Temple and Schur bounds for Ni₃Fe as a triangle with a dangling site

Sites 1, 2, 4 are Ni²⁺ (s = 1); site 3 is Fe³⁺ (s = 5/2). H = Σ J Sᵢ·Sⱼ over 4 bonds (model values, cm⁻¹):
J = 30 on 3–4
J = 10 on 1–3
J = 9 on 2–3
J = 4 on 1–2
Bound E(S), the lowest energy of total spin S, and find the ground state's spin.

Bounds are rounded outwards (lower ones down, upper ones up), and the squared elements w and the terms of Schur's sum are rounded up. Errors and differences come from the printed numbers.

With S(…) summing spins, H is H₀ = 4 S₁·S₂ + 30 S₃·S₄ + 9 S(1,2)·S(3,4) plus V = S₁·S₃ − 9 S₁·S₄ − 9 S₂·S₄. If S(1,2) and S(3,4) have spins a and b, H₀ has Kambe's levels ε = −2.5 a(a+1) + 10.5 b(b+1) + 4.5 S(S+1) − 169.25. Piece by piece,
  S₁·S₃ ≥ −1×(5/2 + 1) = −3.5
  −9 S₁·S₄ ≥ −9×1×1 = −9
  −9 S₂·S₄ ≥ −9×1×1 = −9
So V ≥ −3.5 − 9 − 9 = −21.5.

By Weyl, a sector's nth level is at least its nth ε − 21.5; ρ is this bound for n = 2. Its first Kambe state has ⟨H⟩ = η ≥ E, where each bond of V adds J × projection factors × the dot product of the groups it joins. V's squared elements w to other states follow from 6j symbols, and only nonzero ones are listed. Temple gives E ≥ η − Σw/(ρ − η) if η < ρ. The Schur complement gives E ≥ L if L < ρ and Σ w/(ε − 21.5 − L) ≤ η − L.

S = 1/2, 3 multiplets: (a, b) = (2, 3/2) at ε = −141.5, (1, 3/2) at −131.5, (2, 5/2) at −89.
  η = −141.5 + 1×(1/2)×(7/5)×(−9/2) − 9×(1/2)×(−2/5)×(−9/2) − 9×(1/2)×(−2/5)×(−9/2) = −160.85, and ρ = −153.
  To (1, 3/2) at −131.5: w = (7×1 + 2×9 − 2×9)²×1/80 = 0.6125
  To (2, 5/2) at −89: w = (1 + 9 + 9)²×7/50 = 50.54
  Temple: E ≥ −160.85 − 51.1525/7.85 ≥ −167.367, worse than Weyl's −163.
  Schur: L = −161.903 works, as 0.6125/8.903 + 50.54/51.403 ≤ 0.0688 + 0.9833 = 1.0521 ≤ 1.053.

S = 3/2, 6 multiplets: (a, b) = (2, 3/2) at ε = −128, (1, 3/2) at −118, (0, 3/2) at −113, (2, 5/2) at −75.5, …
  η = −128 + 1×(1/2)×(7/5)×(−3) − 9×(1/2)×(−2/5)×(−3) − 9×(1/2)×(−2/5)×(−3) = −140.9, and ρ = −139.5.
  To (1, 3/2) at −118: w = (7×1 + 2×9 − 2×9)²×1/25 = 1.96
  To (2, 5/2) at −75.5: w = (1 + 9 + 9)²×49/100 = 176.89
  To (1, 5/2) at −65.5: w = (1 + 9 − 9)²×7/300 < 0.02334
  Temple: E ≥ −140.9 − 178.87334/1.4 ≥ −268.667, worse than Weyl's −149.5.
  Schur: L = −144.95 works, as 1.96/5.45 + 176.89/47.95 + 0.02334/57.95 ≤ 0.3597 + 3.6891 + 0.0005 = 4.0493 ≤ 4.05.

Diagonalization certifies −161.5353 ≤ E(1/2) ≤ −161.5352. Errors from that upper end, relative to η − E ≈ −160.85 + 161.5352 = 0.6852, with Schur and Ritz keeping the lowest Kambe states exactly:
  Weyl: ≥ −163 (214%)
  Temple: ≥ −167.367 (851%)
  1 state: ≥ −161.903 (54%), ≤ −160.85 (100%)
  2 states: ≥ −161.857 (47%), ≤ −160.882 (95.3%)
Second-order perturbation theory, −160.85 − 0.6125/10 − 50.54/52.5 ≈ −161.874, is too low by 49% of η − E.

For other spins Weyl gives E(5/2) ≥ −127 from (2, 3/2), E(7/2) ≥ −95.5 from (2, 3/2), E(9/2) ≥ −2.5 from (2, 5/2), and no less for the rest. So S = 1/2 is lowest, by between −144.95 + 161.5352 = 16.5852 and −140.9 + 161.5353 = 20.6353 cm⁻¹.